Weighted clusters for the SU(3) Heisenberg model on a bond-depleted square lattice, J = (1, 1, 0.6)

SU(3) spins, each with three colours, sit on an infinite square lattice with 1/9 of its bonds removed. Its 2D cell has nine sites (A1 to A4, B, C1 to C4), and A3(1,0) is A3 shifted by (1,0) cells. Each cell's 16 bonds form three symmetry classes:
class 1, J₁ = 1: A1–A2, A1–A3(1,0), A2–A4(1,0), A3–A4 (making squares)
class 2, J₂ = 1: A1–C1, A1–C2, A2–C2(0,1), A2–C3, A3–C1, A3–C4, A4–C3, A4–C4(0,1) (making octagons)
class 3, J₃ = 0.6: B–C1, B–C2, B–C3(0,−1), B–C4 (making four-arm stars)
H = Σ J Pᵢⱼ counts each bond once. Pᵢⱼ swaps two sites' colours. Bound the ground-state energy per site, e.

Bounds are rounded outwards (lower ones down, upper ones up). Unless stated otherwise, gaps and percentages come from the printed numbers.

Let p₁, p₂, p₃ be the means of ⟨P⟩ over each class. Then e = (4/9)p₁ + (8/9)p₂ + (4/15)p₃. The contents of Young diagrams with at most three rows show 2p₂ + p₃ ≥ −2 on a three-arm star (C1, A1, A3, B), 2p₁ + 2p₂ ≥ −2 on a four-arm star (A1, A2, C1, C2, A3(1,0)) and 2p₂ + 2p₃ ≥ −2 on a square (A1, B, C1, C2). Multiplying by 8/45, 2/9 and 2/45 and summing gives e ≥ −0.8889.

Any state bounds e from above. These repeat a unit along the given cell vectors, perhaps with commuting or disjoint gates on top, so that interval arithmetic can evaluate them on the infinite lattice.
optimized unit | repeated by | e ≤
nine unentangled spins | (1,0) (0,1) | 10⁻⁶
two 9-site clusters | (1,0) (0,2) | −0.4737
two 9-site clusters joined by six 3-site gates | (1,1) (1,−1) | −0.5293

For Anderson's cluster bound, spread one cell's total couplings, 4 for p₁, 8 for p₂ and 2.4 for p₃, over the matching terms in a cluster, to make an operator W. Averaged over its symmetry copies, ⟨W⟩ = 9e in the ground state, so e ≥ λ/9 for its lowest eigenvalue λ. The weights can be tuned, and other terms added with weights that cancel over equivalent places, since neither changes that average. These are five of 38 clusters tried with tuned weights, each the best trade-off of bound and simplicity in its size range, except III, picked as a weaker contrast:
I, A1 with its four neighbours and one further site: A1, C1, C2, B, A2, A3(1,0)
II, a class-2 bond with its five neighbours and one further site: A1, C1, B, C2, A2, A3, A3(1,0), C4
III, a hexagon with two of its ten neighbours: A1, A2, C3, A4, A3, C1, B, B(0,1)
IV, a class-2 bond with its five neighbours and two further sites: A1, C1, B, C2, A2, A3, A3(1,0), C4, A4
V, A1 with its four neighbours and six further sites: A1, A2, A3(1,0), A4(1,0), C1, C2, B, A3, A2(0,−1), C4, C3(0,−1)

The table has certified lower bounds on e, with the number of free weights in brackets. The gap is from a row's best bound to the best trial state's energy, relative to 1.0626, that state's depth below the infinite-temperature energy 8/15.
cluster | sites | bonds by class | equal weights | tuned weights | added pair terms | added three-site terms | gap | seconds
I | 6 | 2+2+2 | −0.8193 | none free | none free | none free | 27% | <0.1
II | 8 | 2+4+3 | −0.8966 | −0.7530 (6) | −0.7413 (12) | −0.7307 (28) | 19% | 0.8
III | 8 | 2+4+2 | −1.0196 | none free | none free | none free | 46% | <0.1
IV | 9 | 3+4+3 | −0.8401 | −0.7509 (7) | −0.7388 (19) | −0.7262 (53) | 19% | 3
V | 11 | 4+6+4 | −0.8468 | −0.7289 (4) | −0.7160 (10) | not run | 18% | 7
On V, tuned weights close 37% of the gap from −0.8468 and added pair terms 4.1%. The 6 sites of I beat the 8 of III by 0.2003.

Number the sites of V from 1 to 11. Each row's terms share its weight evenly.
for | terms | equal weight | mean in a ground state of that W | tuned weight
p₁ | 1–2, 1–3 | 2 | 0.009 | 3.73
p₁ | 2–4, 3–4 | 2 | −0.885 | 0.27
p₂ | 1–5, 1–6 | 8/3 | −0.603 | 5.46
p₂ | 5–8, 6–9 | 8/3 | −0.764 | 1.82
p₂ | 8–10, 9–11 | 8/3 | −0.781 | 0.72
p₃ | 5–7, 6–7 | 1.2 | 0.159 | 1.61
p₃ | 7–10, 7–11 | 1.2 | −0.277 | 0.79
Equal weights let p₁ be −0.885 on 2–4 but 0.009 on the equivalent 1–2. Tuning gives these two terms the weights 0.14 and 1.9, and both means become −0.421 in a mixture of the tuned W's lowest states. For the Young diagrams [5,4,2], [4,4,3], [5,3,3], [5,5,1], [6,3,2], W's lowest levels are −6.5622, −6.5608, −6.5345, −6.2453, −6.2214, and no other sector goes below the least of them. With these rounded weights, interval Cholesky factorization proves W ≥ −6.5622, so e ≥ −0.7292. The table's −0.7289 comes from a separate certificate, with the weights tuned to seven decimals.

That optimum still tells apart operators that the lattice makes equivalent. Added terms equalize the sets (a), (b) and (c) in turn, each the best of up to four tried, using five of the six further free weights.
set | added terms | mean just before its turn | weight
(a) | P on 5–6 | 0.471 | 0.279
(a) | P on 5–10, 6–11 | 0.401 | −0.191
(a) | P on 10–11 | −0.449 | −0.088
(b) | P on 1–7 | 0.547 | 0.216
(b) | P on 7–8, 7–9 | −0.066 | −0.216
(c) | P on 1–10, 1–11 | 0.398 | −0.037
(c) | P on 5–9, 6–8 | 0.419 | 0.11
(c) | P on 8–11, 9–10 | 0.343 | −0.073
The seven earlier weights are now 3.578, 0.422, 5.599, 1.868, 0.533, 1.896, 0.504. With this rounding, W ≥ −6.4451, so e ≥ −0.7162, a gain of 0.013. With unrounded weights, the three steps bring 46%, 51% and 3% of the gain. The table's −0.7160 comes from a separate certificate, with all ten free weights tuned to seven decimals.

The best lower bound is the table's entry for V with added pair terms, whose certificate isn't printed. So −0.7160 ≤ e ≤ −0.5293, which is 0.5293 to 0.7160 below the unentangled state's 0. Diagonalizing 9 sites with periods (1,0) (0,1) gives an uncertified −0.7261, which the lower bound rules out for the infinite lattice.
uncertified mean | optimum of cluster V | best trial state | difference × coefficient in e
p₁ | −0.3993 | −0.2309 | 0.0748
p₂ | −0.5350 | −0.4030 | 0.1173
p₃ | −0.2363 | −0.2571 | −0.0055
The last column adds up to 0.1866, which differs from cluster V's gap of 0.1867 owing to rounding.

Retuning cluster IV, without added terms, at other values of J₃ gives these bounds, beside its uncertified means:
J₃ | e ≥ | p₁ | p₂ | p₃
0 | −0.7216 | −0.27 | −0.68 | 0.33
0.2 | −0.7101 | −0.32 | −0.64 | −0.01
0.4 | −0.7234 | −0.41 | −0.56 | −0.25
0.8 | −0.7862 | −0.53 | −0.45 | −0.43
1 | −0.8272 | −0.57 | −0.40 | −0.48
1.4 | −0.9194 | −0.63 | −0.33 | −0.55
Used as a trial state at another J₃, the original ground state has energy e + ((4/9)p₃)(J₃ − 0.6), which can't be below that row's bound. Since e ≤ −0.5293, J₃ = 0 gives p₃ ≤ (−0.7216 + 0.5293)/(−4/15) ≤ 0.722.